Delsarte–Yudin bounds for 9 particles on the sphere S⁶ with the attractive–repulsive power law r⁴ − 2r³

N = 9 classical particles lie on the unit sphere in ℝ⁷, and r is the chord between two. The energy E sums r⁴ − 2r³ over all 36 pairs, and E₀ is its minimum. Particles may coincide.

Bounds, including those on the energy's second difference in N, are rounded outwards (lower ones down, upper ones up). Gaps and the slack on the trial come from the printed bounds.

Write r⁴ − 2r³ as f(t), with t = x·y = 1 − r²/2. The zonal polynomials of S⁶ are P₁ = t, P₂ = (7t² − 1)/6, P₃ = (3t³ − t)/2, P₄ = (33t⁴ − 18t² + 1)/16, P₅ = (143t⁵ − 110t³ + 15t)/48, … By the addition theorem, each structure factor S_k = 1 + (2/9) Σ_pairs P_k(t) is a sum of squares. For h = Σ c_k P_k,
E = 40.5 c₀ − 4.5 h(1) + Σ_pairs (f − h) + 4.5 Σ_(k≥1) c_k S_k,
so E₀ ≥ 40.5 c₀ − 4.5 h(1) if h ≤ f and c₁, c₂, … ≥ 0. Numerically f = −1.40 + 0.354 P₁ + 1.53 P₂ − 0.285 P₃ − 0.0961 P₄ − 0.0434 P₅ − 0.0229 P₆ + … The negative P₃ term rules out h = f.

Linear programs find h, and interval arithmetic proves h ≤ f. The dual optimum (uncertified) gives a particle w partners at each contact point t, and its first negative S_k shows the least degree worth trying next.
degree | t (w) with w ≥ 0.01 | f(t) | lower bound | next S_k ≤ −0.002 (k ≤ 14) | seconds
1 | −0.125 (8) | −1.688 | −60.76 | S₂ = −0.19 | 0.06
2 | −0.143 (7.9), 1 (0.13) | −1.687, 0 | −59.779 | – | 0.07

The best of 300 descents has, numerically, 2 kinds of site (5 + 4). Its pairs lie at t = −1/3 (×6), −1/4 (×10), 0 (×20), where f = −1.598, −1.656, −1.657. Its S_k start 0, 0.0015, 1.4, 1.2, 0.86, 0.94. Its verified energy gives −59.779 ≤ E₀ ≤ −59.283. Random positions average −50.254, so the correlation energy (the amount that the upper bound saves) is 9.029. Relative to the correlation energy, the gap is 16% at degree 1 and 5.5% at 2.

A short certificate is exactly
h = −1.4761 + 0.315 P₁ + 1.161 P₂,
with h ≤ f proved on 17 subintervals. It has h(1) = −0.0001 against f(1) = 0, so E₀ ≥ −59.782. Its slack on the trial is 0.499. From unrounded values, the S_k supply 1.6% of that. The table shares out the rest, assigning the trial's pairs to the nearest local minimum of f − h.
t | P₁, P₂ | f | h | pairs | share of slack
−0.143 | −0.143, −0.143 | −1.6869 | −1.6869 | 36 | 98.4%
1 | 1, 1 | 0 | −0.0001 | 0 | 0%

The same h gives E₀ ≥ −0.73805N² + 0.00005N for every N.
N | lower | trial's sites × occupancy | upper
7 | −36.165 | 7×1 | −35.437
8 | −47.23480 | 8×1 | −47.23209
9 | −59.782 | 9×1 | −59.283
10 | −73.81 | 1×2 + 8×1 | −72.77
11 | −89.31 | 2×2 + 7×1 | −87.89
With the best bounds for 9, this puts E₀(10) − 2E₀(9) + E₀(8) between −2.5 and −0.4.